Energy bounds for the spin-1 Heisenberg–XX chain with bonds from the substitution A → AB, B → AAB

An infinite chain has spins Sₙ of length 1 (ħ = 1). A bond of type A adds 0.25 Sₙ·Sₙ₊₁ to H, and one of type B adds SˣₙSˣₙ₊₁ + SʸₙSʸₙ₊₁. The letters are those of the infinite word that A → AB, B → AAB generates. Bound the ground-state energy per site, e.

Bounds are rounded outwards (lower ones down, upper ones up). Gaps come from the printed bounds.

The word begins ABAABABABAABABAABABAABAB. The letter counts transform by [[1, 2], [1, 1]], with leading eigenvalue 1 + √2, so A and B have frequencies 2 − √2 and −1 + √2. Counting longer words in the substituted ones gives theirs likewise. Share each term equally among the windows of three spins that hold it. H is the sum of the windows' operators, so e is at least the mean of their lowest levels.

bonds | frequency | operator | lowest level
AA | 3 − 2√2 | 0.125 S₁·S₂ + 0.125 S₂·S₃ | −0.375
AB | −1 + √2 | 0.125 S₁·S₂ + 0.5 (Sˣ₂Sˣ₃ + Sʸ₂Sʸ₃) | −0.8049
BA | −1 + √2 | 0.5 (Sˣ₁Sˣ₂ + Sʸ₁Sʸ₂) + 0.125 S₂·S₃ | −0.8049

So e ≥ −0.7312.

On four spins equal shares give −0.7270. Shares may depend on the word, if they still add up along the chain. These optimized and rounded ones do better:

bonds | frequency | operator | lowest level
AAB | 3 − 2√2 | 0.05 S₁·S₂ + 0.15 S₂·S₃ + 0.3 (Sˣ₃Sˣ₄ + Sʸ₃Sʸ₄) | −0.6456
ABA | −1 + √2 | 0.05 S₁·S₂ + 0.4 (Sˣ₂Sˣ₃ + Sʸ₂Sʸ₃) + 0.05 S₃·S₄ | −0.6278
BAA | 3 − 2√2 | 0.3 (Sˣ₁Sˣ₂ + Sʸ₁Sʸ₂) + 0.15 S₂·S₃ + 0.05 S₃·S₄ | −0.6456
BAB | −4 + 3√2 | 0.3 (Sˣ₁Sˣ₂ + Sʸ₁Sʸ₂) + 0.15 S₂·S₃ + 0.3 (Sˣ₃Sˣ₄ + Sʸ₃Sʸ₄) | −0.9442

So e ≥ −0.7107.

On five spins equal shares give −0.7095. These optimized and rounded ones do better:

bonds | frequency | operator | lowest level
AABA | 3 − 2√2 | 0.02 S₁·S₂ + 0.16 S₂·S₃ + 0.5 (Sˣ₃Sˣ₄ + Sʸ₃Sʸ₄) + 0.05 S₄·S₅ | −0.9081
ABAA | 3 − 2√2 | 0.06 S₁·S₂ + 0.5 (Sˣ₂Sˣ₃ + Sʸ₂Sʸ₃) + 0.18 S₃·S₄ + 0.03 S₄·S₅ | −0.9590
ABAB | −4 + 3√2 | 0.06 S₁·S₂ + 0.38 (Sˣ₂Sˣ₃ + Sʸ₂Sʸ₃) + 0.08 S₃·S₄ + 0.12 (Sˣ₄Sˣ₅ + Sʸ₄Sʸ₅) | −0.7887
BAAB | 3 − 2√2 | 0 | 0
BABA | −4 + 3√2 | 0.12 (Sˣ₁Sˣ₂ + Sʸ₁Sʸ₂) + 0.06 S₂·S₃ + 0.38 (Sˣ₃Sˣ₄ + Sʸ₃Sʸ₄) + 0.05 S₄·S₅ | −0.7589

So e ≥ −0.6959.

From above, cut the chain into blocks in symmetrized ground states, so that cut bonds average to zero. For example, open blocks have ground energies −0.500 for A, −1.414 for B, −2.021 for AAB, −1.882 for ABA and −2.917 for BAB. Optimized cuts give e ≤ −0.585 for blocks of up to 2 spins, −0.629 for 4, −0.646 for 6, −0.656 for 8 and −0.660 for 10. With up to six, the main blocks are BAAB (44% of the spins), ABABA (25%) and BAB (23%). After 8 substitutions A and B become blocks of 985 and 1393 spins that tile the chain with the frequencies of A and B. On them, matrix-product states of bond dimension 16 have energies of at most −665.25 and −941.24, so the mean energy over the mean length gives e ≤ −0.675.

In the optimized lower bounds below, each window may pass to the next any operator on their common spins, which can beat the shares printed above. A gap is the distance to −0.675, as a fraction of |e| ≈ 0.675.

spins | words | equal shares | gap | optimized | gap | time
3 | 3 | −0.7312 | 8.3% | −0.723 | 7.1% | 0.2 s
4 | 4 | −0.7270 | 7.7% | −0.704 | 4.3% | 0.8 s
5 | 5 | −0.7095 | 5.1% | −0.693 | 2.7% | 5 s

Hence −0.693 ≤ e ≤ −0.675. The lower bound comes from the optimized windows of five spins in this table, by a separate certificate that is not printed.